The ground-state spin of Mn₁₀ as a 10-site fragment of the kagome lattice

Sites 1, 2, 4, 5, 7, 8 are Mn²⁺ (s = 5/2); sites 3, 6, 9, 10 are Mn³⁺ (s = 2). H = Σ J Sᵢ·Sⱼ over 12 bonds (model values, cm⁻¹):
J = 4 on 1–3, 2–6, 3–4, 4–5, 4–7, 5–6, 5–8
J = −4 on 9–10
J = −2 on 3–7, 6–8, 7–9, 8–10
Without diagonalizing, which total spin from 0 to 23 has the least energy E(S)? M is the total Sᶻ.

Bounds, including those in the coupled state's steps, are rounded outwards (lower ones down, upper ones up). Differences and the percentage come from the printed bounds.

Lieb–Mattis fails on the loop 4–5–8–10–9–7–4, with its 3 antiferromagnetic bonds. A best collinear state turns 2, 3, 5, 7 down and frustrates 7–9, for an energy −211 + 2×10 = −191 and |M| = 4.

S(A) sums the spins on the sites A, and a ⊗ b → c gives the sizes of two spins and of their sum. In a coupled state Sᵢ acts as gᵢS(A) (projection theorem), with g = 1 at first. Joining A to B adds the energy K times the product S(A)·S(B), where K = Σ J gᵢgⱼ over the bonds between them:
  Align S(1,6,8) to 7: g = 2/7 for s = 2 and 5/14 for s = 5/2, inner bonds −2×5 = −10.
  Align S(3,5,7) to 7: g = 2/7 for s = 2 and 5/14 for s = 5/2, inner bonds −2×5 = −10.
  Align S(9,10) to 4: g = 1/2, inner bonds −4×4 = −16.
  S(1,6,8) with S₂, 7 ⊗ 5/2 → 9/2: product (24.75 − 56 − 8.75)/2 = −20, K = 4×(2/7) = 8/7, energy −160/7; g scales by (56 − 20)/24.75 = 16/11 and −5/11.
  S(1,2,6,8) with S₄, 9/2 ⊗ 5/2 → 7: product (56 − 24.75 − 8.75)/2 = 11.25, K = 0, energy 0; g scales by (24.75 + 11.25)/56 = 9/14 and 5/14.
  S(1,2,4,6,8) with S(3,5,7), 7 ⊗ 7 → 0: product (0 − 56 − 56)/2 = −56, K = 4×(2/7)×(180/539) + 4×(2/7)×(5/14) + 2×4×(5/14)×(5/14) + 4×(144/539)×(5/14) + 4×(180/539)×(5/14) > 2.66896, energy < −149.461.
So min E ≤ −2×10 − 16 − 160/7 − 149.461 < −208.31, with S = 4 carried by S(9,10). A matrix-product state certifies E(5) ≤ −220.96. Any sector with a lower bound above that is out.

Split H − 10M into solvable pieces, whose minima add up to a lower bound. M′ is a piece's own M:
  4 S₁·S₃ − 10M′ is least at 5/2 ⊗ 2 → 3/2: 4×(−5.5) − 10×(3/2) = −37; likewise S₂·S₆
  2 S₃·S₄ is least at 2 ⊗ 5/2 → 1/2: 2×(−7) = −14; likewise S₅·S₆
  −2 S₃·S₇ is least at 2 ⊗ 5/2 → 9/2: 2×(−5) = −10; likewise S₆·S₈
  4 S₄·S₇ − 10M′ is least at 5/2 ⊗ 5/2 → 2: 4×(−5.75) − 10×2 = −43; likewise S₅·S₈
  −2 S₇·S₉ is least at 5/2 ⊗ 2 → 9/2: 2×(−5) = −10; likewise S₈·S₁₀
  −4 S₉·S₁₀ is least at 2 ⊗ 2 → 4: 4×(−4) = −16
  2 S₄·S(3,5) is least at 5/2 ⊗ 9/2 → 2: 2×(−13.75) = −27.5; likewise S₅·S(4,6)
Bonds in several pieces get their full J: 2×2 = 4 on 3–4, 4–5 (and bonds equivalent by symmetry). The pieces' fields total 10 on 1…8; 0 on 9, 10. The field missing on single spins costs at most 2×10×2 = 40. The sum is −2×37 − 2×14 − 2×10 − 2×43 − 2×10 − 16 − 2×27.5 − 40 = −339, so at M = S, E(S) ≥ −339 + 10S. That reaches −220.96 at S ≈ 11.80, and excludes S ≥ 12.

A moment bound minimizes ⟨H⟩ requiring only ⟨O†O⟩ ≥ 0 for spin polynomials O of a given degree (at degree 3, scalars and vectors on connected sites), and that S² acts as S(S+1) in the moments used. Optimality adds two facts about a sector's lowest state: ⟨[H, Sᵢ·Sⱼ×Sₖ]⟩ = 0, and ⟨[O, [H, O]]⟩ ≥ 0 for O = Σ c Sᵢ·Sⱼ. Certified bounds on E(S) (costs are for S = 5), with a dash where one wasn't run:
S | multiplets | degree 1 (25 moments, <0.1 s) ≥ | degree 2 (560, 0.3 s) ≥ | + optimality (560, 0.7 s) ≥ | + degree 3 (1574, 3 s) ≥ | trial ≤
0 | 41,200 | −263.56 | −207.87 | – | – | –
1 | 119,340 | −272.14 | −213.46 | – | – | –
2 | 185,400 | −277.04 | −217.84 | – | – | –
3 | 233,500 | −280.62 | −220.90 | – | – | −219.39
4 | 260,520 | −282.95 | −222.42 | −222.08 | −221.27 | −220.93
5 | 266,360 | −284.07 | −222.27 | −222.00 | −221.27 | −220.96
6 | 253,626 | −284.04 | −221.05 | −220.81 | −220.08 | −219.78
7 | 226,854 | −282.91 | −218.84 | – | – | –
8 | 191,495 | −280.69 | −215.61 | – | – | –
9 | 152,915 | −277.36 | −211.22 | – | – | –
10 | 115,605 | −272.87 | −205.42 | – | – | –
11 | 82,713 | −267.12 | −198.00 | – | – | –
The spins not listed are already excluded.

Degree 1 removes none; degree 2 removes S = 0 to 3 and 7 to 11; optimality removes S = 6; degree 3 removes none. E(5) is enclosed to 0.31 cm⁻¹ (0.14% of 220.96). The bounds don't decide between S = 4 and 5. The trial energy for S = 4 is 0.03 cm⁻¹ above that for 5, and E(4) is enclosed to 0.34.

Uncertified mean ⟨Sᶻᵢ⟩ at M = S = 5 in the last relaxation (trial state in brackets): −0.41 (−0.40) on {1,2}, 0.39 (0.38) on {3,6}, −0.33 (−0.32) on {4,5}, 0.93 (0.92) on {7,8}, 1.92 (1.92) on {9,10}.